C⁴⁺ in a plasma of screening length 5/6

In atomic units and in the continuum, two electrons around a fixed nucleus have H = Σ (pᵢ²/2 − 6y(rᵢ)) + Σ y(rᵢⱼ), with y = e^(−1.2r)/r and one pair. Bound the lowest energy E.

Final and intermediate bounds are rounded outwards (lower ones down, upper ones up). Gaps come from the printed bounds.

1. Hulthén's potential. The s levels of Hulthén's −6δ/(e^(δr) − 1) are −(6/k − kδ/2)₊²/2, for k = 1, 2, …. The same formula with k > ℓ bounds the others, as lowering the centrifugal 1/r² to δ²/(4 sinh²(δr/2)) keeps it solvable. With δ = 1.2 that potential lies below −6y, so without repulsion E ≥ −2·5.4²/2 = −29.16.
δ = 2.4 fits better: with x = 1.2r, y exceeds δ/(e^(δr) − 1) by 1.2e^(−x)(1/x − 1/sinh x) ≤ 1.2x·e^(−x)/6 < 1.2/16. That costs at most 0.45 a particle, and E ≥ −2·(4.8²/2 + 0.45) = −23.94.

2. Bazley's projection. That potential's ground state is (e^(−4.8r) − e^(−7.2r))/r, at −11.52, and everything else lies at least 11.34 higher. In it
⟨e^(1.2r)⟩ = (1/8.4 − 2/10.8 + 1/13.2)/(1/9.6 − 2/12 + 1/14.4) ≤ 1.386,
⟨r·e^(1.2r)⟩ = (1/8.4² − 2/10.8² + 1/13.2²)/(1/9.6 − 2/12 + 1/14.4) ≤ 0.3982.
As 1/y(r₁₂) ≤ (r₁ + r₂)e^(1.2(r₁ + r₂)), Cauchy–Schwarz makes y(r₁₂) at least 1/(2·1.386·0.3982) ≥ 0.9059 times the projector on two such orbitals. With n particles in the orbital, the extra energy is at least 0.9059 (n = 2), 11.34 (n = 1) or 2·11.34 (n = 0). So E ≥ −23.94 + 0.9059 ≥ −23.035.

3. Trial states. In e^(−6r), ⟨y(r)⟩ = 4·6³/13.2² ≥ 4.95867. The distance u = r₁₂ has the density (108u² + 1296u³ + 5184u⁴)e^(−12u), so ⟨y(r₁₂)⟩ = 6³/(2·13.2²) + 2·6⁴/13.2³ + 4·6⁵/13.2⁴ ≤ 2.7714. Hence E ≤ 2·(6²/2 − 6·4.95867) + 2.7714 ≤ −20.732.
In e^(−5.5r), ⟨y(r)⟩ = 4·5.5³/12.2² ≥ 4.47124 and ⟨y(r₁₂)⟩ = 5.5³/(2·12.2²) + 2·5.5⁴/12.2³ + 4·5.5⁵/12.2⁴ ≤ 2.4755. Hence E ≤ 2·(5.5²/2 − 6·4.47124) + 2.4755 ≤ −20.929.

Result: −23.035 ≤ E ≤ −20.929. Relative to the trial state's total binding, 20.929, the gaps are 39.3% (δ = 1.2), 14.4% (δ = 2.4) and 10.1% (Bazley). With one particle fewer the energy is at least −(11.52 + 0.45) = −11.97, so the last one is bound by at least 8.959.

Second case. Two electrons around a fixed nucleus have H = Σ (pᵢ²/2 − 6y(rᵢ)) + Σ y(rᵢⱼ), with y = e^(−2.1r)/r and one pair.

1. Hulthén's potential. With δ = 2.1 that potential lies below −6y, so without repulsion E ≥ −2·4.95²/2 ≥ −24.503.
δ = 4.2 fits better: with x = 2.1r, y exceeds δ/(e^(δr) − 1) by 2.1e^(−x)(1/x − 1/sinh x) ≤ 2.1x·e^(−x)/6 < 2.1/16. That costs at most 0.7875 a particle, and E ≥ −2·(3.9²/2 + 0.7875) = −16.785.

2. Bazley's projection. That potential's ground state is (e^(−3.9r) − e^(−8.1r))/r, at −7.605, and everything else lies at least 7.605 higher. In it
⟨e^(2.1r)⟩ = (1/5.7 − 2/9.9 + 1/14.1)/(1/7.8 − 2/12 + 1/16.2) ≤ 1.906,
⟨r·e^(2.1r)⟩ = (1/5.7² − 2/9.9² + 1/14.1²)/(1/7.8 − 2/12 + 1/16.2) ≤ 0.6620.
As 1/y(r₁₂) ≤ (r₁ + r₂)e^(2.1(r₁ + r₂)), Cauchy–Schwarz makes y(r₁₂) at least 1/(2·1.906·0.6620) ≥ 0.3962 times the projector on two such orbitals. With n particles in the orbital, the extra energy is at least 0.3962 (n = 2), 7.605 (n = 1) or 2·7.605 (n = 0). So E ≥ −16.785 + 0.3962 ≥ −16.389.

3. Trial states. In e^(−6r), ⟨y(r)⟩ = 4·6³/14.1² ≥ 4.34585. The distance u = r₁₂ has the density (108u² + 1296u³ + 5184u⁴)e^(−12u), so ⟨y(r₁₂)⟩ = 6³/(2·14.1²) + 2·6⁴/14.1³ + 4·6⁵/14.1⁴ ≤ 2.2549. Hence E ≤ 2·(6²/2 − 6·4.34585) + 2.2549 ≤ −13.895.
In e^(−5.3r), ⟨y(r)⟩ = 4·5.3³/12.7² ≥ 3.69215 and ⟨y(r₁₂)⟩ = 5.3³/(2·12.7²) + 2·5.3⁴/12.7³ + 4·5.3⁵/12.7⁴ ≤ 1.8750. Hence E ≤ 2·(5.3²/2 − 6·3.69215) + 1.8750 ≤ −14.340.

Result: −16.389 ≤ E ≤ −14.340. Relative to the trial state's total binding, 14.340, the gaps are 70.9% (δ = 2.1), 17.1% (δ = 4.2) and 14.3% (Bazley). With one particle fewer the energy is at least −(7.605 + 0.7875) ≥ −8.393, so the last one is bound by at least 5.947.

Third case. Two electrons around a fixed nucleus have H = Σ (pᵢ²/2 − 6y(rᵢ)) + Σ y(rᵢⱼ), with y = e^(−3r)/r and one pair.

1. Hulthén's potential. With δ = 3 that potential lies below −6y, so without repulsion E ≥ −2·4.5²/2 = −20.25.
δ = 6 fits better: with x = 3r, y exceeds δ/(e^(δr) − 1) by 3e^(−x)(1/x − 1/sinh x) ≤ 3x·e^(−x)/6 < 3/16. That costs at most 1.125 a particle, and E ≥ −2·(3²/2 + 1.125) = −11.25.

2. Bazley's projection. That potential's ground state is (e^(−3r) − e^(−9r))/r, at −4.5, and everything else lies at least 4.5 higher. In it
⟨e^(3r)⟩ = (1/3 − 2/9 + 1/15)/(1/6 − 2/12 + 1/18) = 3.2,
⟨r·e^(3r)⟩ = (1/3² − 2/9² + 1/15²)/(1/6 − 2/12 + 1/18) ≤ 1.636.
As 1/y(r₁₂) ≤ (r₁ + r₂)e^(3(r₁ + r₂)), Cauchy–Schwarz makes y(r₁₂) at least 1/(2·3.2·1.636) ≥ 0.09550 times the projector on two such orbitals. With n particles in the orbital, the extra energy is at least 0.09550 (n = 2), 4.5 (n = 1) or 2·4.5 (n = 0). So E ≥ −11.25 + 0.09550 ≥ −11.155.

3. Trial states. In e^(−6r), ⟨y(r)⟩ = 4·6³/15² = 3.84. The distance u = r₁₂ has the density (108u² + 1296u³ + 5184u⁴)e^(−12u), so ⟨y(r₁₂)⟩ = 6³/(2·15²) + 2·6⁴/15³ + 4·6⁵/15⁴ = 1.8624. Hence E ≤ 2·(6²/2 − 6·3.84) + 1.8624 ≤ −8.217.
In e^(−5r), ⟨y(r)⟩ = 4·5³/13² ≥ 2.95857 and ⟨y(r₁₂)⟩ = 5³/(2·13²) + 2·5⁴/13³ + 4·5⁵/13⁴ ≤ 1.3765. Hence E ≤ 2·(5²/2 − 6·2.95857) + 1.3765 ≤ −9.126.

Result: −11.155 ≤ E ≤ −9.126. Relative to the trial state's total binding, 9.126, the gaps are 122% (δ = 3), 23.3% (δ = 6) and 22.2% (Bazley). With one particle fewer the energy is at least −(4.5 + 1.125) = −5.625, so the last one is bound by at least 3.501.